Confining the equilibrium size of ¹Ag in two electrons on charges 1, 1, 1/2, 1 and 1/2 (centred square)

Two electrons move in the continuum around fixed point charges: X(2), X(3), X(4) and X(5) go round a square, at a distance R from X(1) at its centre. In atomic units Ĥ = h₁ + h₂ + 1/r₁₂ + C/R, with h = −∇²/2 − 1/r_X(1) − 1/r_X(2) − (1/2)/r_X(3) − 1/r_X(4) − (1/2)/r_X(5). Here C/R is the centres' exact repulsion, so C is 2·(1/2)/1 + 2·1/1 + 4·(1/2)/1.414 + (1/4)/2 + 1/2 ≈ 5.039. The point group is D2h, with X(1) at (0, 0, 0)R, X(2) at (1.00, 0, 0)R and X(3) at (0, 1.00, 0)R and the others placed by symmetry. E(R) is the lowest level in ¹Ag (totally symmetric). Where is its minimum, with the shape held fixed?

Bounds are rounded outwards (lower ones down, upper ones up), C is rounded down in the bound for small R, and each chord's constant term comes from its rounded slope. Gaps and the percentage come from the printed numbers, and the gaps are rounded up.

At each size, h is replaced by certified lower bounds on its levels, and 1/r₁₂ by the smaller (Q r₁₂ Q)⁻¹ on a set Q of orbital pairs. That is Bazley's lower bound on E, and it also gives a ρ below the next level. A normalized ψ of K correlated Gaussians gives the upper bound λ, with residual r = (Ĥ − λ)ψ. For a shift c that makes Ĥ + c positive, (Ĥ − E)(Ĥ − ρ)/(Ĥ + c) ≥ 0. This weighted form of Temple's inequality puts E within the gap μ(ρ + c)/(ρ − λ) of λ, for a certified μ ≥ ⟨r|(Ĥ + c)⁻¹|r⟩, rounded up far enough to cover the rounding of λ. An uncertified scan with a small basis locates the well and guides the choice of sizes. At R = 2.52, where ρ = −0.493 and c = 3.301:

K | λ | weighted gap
8 | −0.883 | 0.0192·2.808/0.390 ≤ 0.139
16 | −0.8916 | 0.00490·2.808/0.3986 ≤ 0.0346
32 | −0.89350 | 0.000994·2.808/0.40050 ≤ 0.00697
64 | −0.893863 | 0.000131·2.808/0.400863 ≤ 0.000918
128 | −0.8939094 | 1.32×10⁻⁵·2.808/0.4009094 ≤ 0.0000925
256 | −0.8939138 | 1.62×10⁻⁶·2.808/0.4009138 ≤ 0.0000114

The well's lowest upper bound is U = −0.8939138, at R = 2.52. Other sizes, each with its own c, can do with fewer Gaussians where they lie well above that:

R | Bazley | ρ | K | λ | weighted gap | best lower bound L | seconds
1.2 | −0.5960 | 0.686 | 8 | −0.5604 | 0.0168·4.687/1.2464 ≤ 0.0632 | −0.5960 | 8.9
2 | −0.8902 | −0.257 | 64 | −0.873909 | 0.000116·2.924/0.616909 ≤ 0.000550 | −0.874459 | 20
2.35 | −0.9073 | −0.433 | 128 | −0.8922831 | 1.41×10⁻⁵·2.723/0.4592831 ≤ 0.0000836 | −0.8923667 | 45
2.47 | −0.9078 | −0.476 | 256 | −0.8937617 | 1.67×10⁻⁶·2.784/0.4177617 ≤ 0.0000112 | −0.8937729 | 150
2.505 | −0.9076 | −0.488 | 256 | −0.8938931 | 1.66×10⁻⁶·2.801/0.4058931 ≤ 0.0000115 | −0.8939046 | 150
2.52 | −0.9077 | −0.493 | 256 | −0.8939138 | 1.62×10⁻⁶·2.808/0.4009138 ≤ 0.0000114 | −0.8939252 | 130
2.55 | −0.9073 | −0.502 | 256 | −0.89389529 | 1.48×10⁻⁶·2.622/0.39189529 ≤ 0.00000991 | −0.89390520 | 150
2.585 | −0.9074 | −0.513 | 256 | −0.8937789 | 2.55×10⁻⁶·2.838/0.3807789 ≤ 0.0000191 | −0.8937980 | 120
2.7 | −0.9052 | −0.544 | 128 | −0.892784 | 1.44×10⁻⁵·2.69/0.348784 ≤ 0.000112 | −0.892896 | 38
3 | −0.8981 | −0.608 | 128 | −0.887289 | 1.45×10⁻⁵·2.613/0.279289 ≤ 0.000136 | −0.887425 | 35
3.8 | −0.8746 | −0.698 | 64 | −0.86866 | 0.000155·2.676/0.17066 ≤ 0.00244 | −0.87110 | 17
4.4 | −0.8689 | −0.741 | 64 | −0.86092 | 0.000139·2.814/0.11992 ≤ 0.00327 | −0.86419 | 16
4.7 | −0.8646 | −0.754 | 128 | −0.859900 | 1.23×10⁻⁵·2.874/0.105900 ≤ 0.000334 | −0.860234 | 39
5.2 | −0.8664 | −0.783 | 64 | −0.86152 | 9.99×10⁻⁵·2.948/0.07852 ≤ 0.00376 | −0.86528 | 22
6.7 | −0.8869 | −0.844 | 128 | −0.879703 | 3.34×10⁻⁶·3.104/0.035703 ≤ 0.000291 | −0.879994 | 34

Scaling lengths by R turns R²Ĥ into a kinetic energy plus R times a fixed potential, so R²E is concave and lies above its chords. Between sizes a and b, R²(E − U) is therefore at least its own chord less |U|(R − a)(b − R). Give each size with L > U the reach w = R√((L − U)/|U|), rounded down. By Cauchy–Schwarz, E stays above U between two sizes whose reaches add up to more than the step between them:

R | L − U | w | w + next w, against the step
1.2 | 0.2979138 | 0.692 | 0.987 > 0.8
2 | 0.0194548 | 0.295 | 0.3927 > 0.35
2.35 | 0.0015471 | 0.0977 | 0.1287 > 0.12
2.47 | 0.0001409 | 0.031 | 0.03903 > 0.035
2.505 | 0.0000092 | 0.00803 | —
2.52 | −0.0000114 | no reach | —
2.55 | 0.00000860 | 0.0079 | 0.0373 > 0.035
2.585 | 0.0001158 | 0.0294 | 0.1205 > 0.115
2.7 | 0.0010178 | 0.0911 | 0.3461 > 0.3
3 | 0.0064888 | 0.255 | 0.862 > 0.8
3.8 | 0.0228138 | 0.607 | 1.409 > 0.6
4.4 | 0.0297238 | 0.802 | 1.714 > 0.3
4.7 | 0.0336798 | 0.912 | 1.842 > 0.5
5.2 | 0.0286338 | 0.93 | 1.766 > 1.5
6.7 | 0.0139198 | 0.836 | —

For small R, uniting the centres and dropping the electrons' repulsion (1s², charge 4) gives E ≥ −16 + 5.0392/R, which is at least 0.79 up to R = 0.3. Its reach there is 0.411, and 1.103 > 0.9 joins it to R = 1.2. Over R ≤ 6.7, then, E is lowest between R = 2.505 and 2.55 (±0.89%), which proves a local minimum. The chords there, rounded down to R²E ≥ 5.6647089 − 4.5005919R and 5.7334392 − 4.5278658R, keep E above −0.893927 and −0.893948, so that minimum is in [−0.893948, −0.8939138]. E is at least −0.860234 at R = 4.7 and down to −0.879703 or less at 6.7, so a barrier separates the well from the latter size. Scaling a trial function of kinetic energy T from its own size a gives E(R) ≤ T(a/R)² + (λ − T)(a/R). That is weakest between R = 5.2 and 6.7, where T = 0.8973 and 0.9751, and keeps E below −0.851 all the way. So the barrier is between 0.0336798 and 0.042948 high. The minimum is at least 0.106052 above separated centres with one 1s electron on a charge 1 and one 1s electron on another charge 1 (−1/2 − 1/2 = −1). Bazley's bounds alone first exceed U at R = 2 and 3.8, going outwards.